Anharmonic zero-point energy of PCl₂

In dimensionless normal coordinates q ∈ ℝ³, without rotational and Coriolis terms, model PCl₂ by H = Σωᵢ(pᵢ² + qᵢ²)/2 + V₃ + V₄ + 0.005Σqᵢ⁶, with pᵢ = −i∂ᵢ. In cm⁻¹, ω₁ = 510 (P–Cl stretch), ω₂ = 495 (P–Cl stretch) and ω₃ = 201 (bend), and

V₃ = −14q₁³ − 11q₁²q₃ − 57q₁q₂² − 4.2q₃³,
V₄ = 0.41q₁⁴ + 5.5q₁²q₂² − 0.58q₁²q₃² + 0.97q₂⁴ − 1.6q₂²q₃² + 0.22q₃⁴.

These are the leading terms, rounded, of a fit to B3LYP/def2-TZVPP gradients, and the sextic wall is added by hand. Bound the lowest eigenvalue E. All claims are about this model, not about experiment.

Bounds, including any figure marked "at least", are rounded outwards (lower ones down, upper ones up), and the threshold for t is rounded up. Widths and percentages come from the printed numbers.

The wall is needed. Without it, the potential along q = t(0, 1, 1) is 348t² − 4.2t³ − 0.41t⁴, negative beyond t = 24.5, so a wave packet moved out there has arbitrarily low energy.

The harmonic ground state has energy 603, plus ¾(0.41 + 0.97 + 0.22) + ¼(5.5 − 0.58 − 1.6) = 2.03 from V₄ and 0.028125 from the wall. So E ≤ 605.058125. At second order, V₃'s mean slopes lower this by 49.5²/1020 + 11.8²/402 = 2.749, and its three-quantum states by 0.684 (0.542 from q₁q₂²). The result, 601.625, is no bound.

For polynomials Wᵢ(q), ‖(∂ᵢ + Wᵢ)ψ‖² ≥ 0 says that pᵢ² ≥ ∂ᵢWᵢ − Wᵢ². So E ≥ L if the potential plus Σωᵢ(∂ᵢWᵢ − Wᵢ²)/2 − L is a sum of squares. A semidefinite program finds W and Gram matrices of sizes 13 and 7, which are then made exact and checked. The slack is the distance from L to the best upper bound, 601.655, relative to the 3.40 by which the harmonic state lies above that.

terms in Wᵢ | coefficients | L | slack | time
linear | 7 | 458.2 | 4220% | 100 ms
linear, and qᵢ², qᵢ³ | 12 | 550.8 | 1500% | 90 ms
any quadratic (without qᵢ³) | 17 | 596.4 | 155% | 90 ms
cubic in qᵢ and one other mode | 30 | 601.22 | 13% | 100 ms
any cubic | 33 | 601.22 | 13% | 100 ms

Ritz's method gives E ≤ 602.33 with up to 2 quanta (10 states), 601.656 with up to 4 quanta (35 states) and 601.655 with up to 6 quanta (84 states). Up to 14 quanta change none of these digits.

The last certificate's largest terms are

W₁ ≈ 0.999q₁ − 0.066 − 0.034q₂² − 0.027q₁² − 0.013q₁q₃
W₂ ≈ q₂ − 0.08q₁q₂ + 0.006q₂q₃ + 0.002q₁²q₂ − 0.001q₂q₃²
W₃ ≈ 0.998q₃ − 0.03 − 0.022q₁² − 0.021q₃² − 0.016q₂²

To first order, −57q₁q₂² calls for 2·(−57)/1500 = −0.076 as the coefficient of q₁q₂ in W₂; the optimum has −0.080. The dual program is a relaxation: it minimizes the energy over moments of q that obey just these inequalities. The next table gives the fall in L when one Wᵢ alone is kept linear, and uncertified moments for linear W / cubic W / the best Ritz state.

mode | loss | ⟨q⟩ | ⟨q²⟩ | ⟨q⁴⟩
1 (510) | 38 | 0.040 / 0.097 / 0.097 | 0.651 / 0.514 / 0.513 | 22.39 / 0.65 / 0.79
2 (495) | 20 | 0 | 0.675 / 0.504 / 0.503 | 26.41 / 0.57 / 0.76
3 (201) | 6.4 | 0.061 / 0.060 / 0.060 | 0.774 / 0.507 / 0.507 | 42.50 / 0.77 / 0.77

Of the first row's slack, the second row (one-mode terms) removes 65%, and the fourth (those and pairs of modes) 99.70%. For this model of PCl₂, 601.22 ≤ E ≤ 601.655, a width of 0.072% of E. The harmonic value 603 is too high by at least 1.3, and the second-order one is not excluded. With the wall raised from 0.005, the same methods give [601.47, 601.72] (width 0.25) at 0.015 and [601.71, 601.93] (width 0.22) at 0.05.

Gaps and ratios use the printed bounds unless stated. Intermediate decimals and uncertified values are each rounded from full precision. The final lower bound is the row 'any cubic', and needs its whole certificate, not just the terms printed.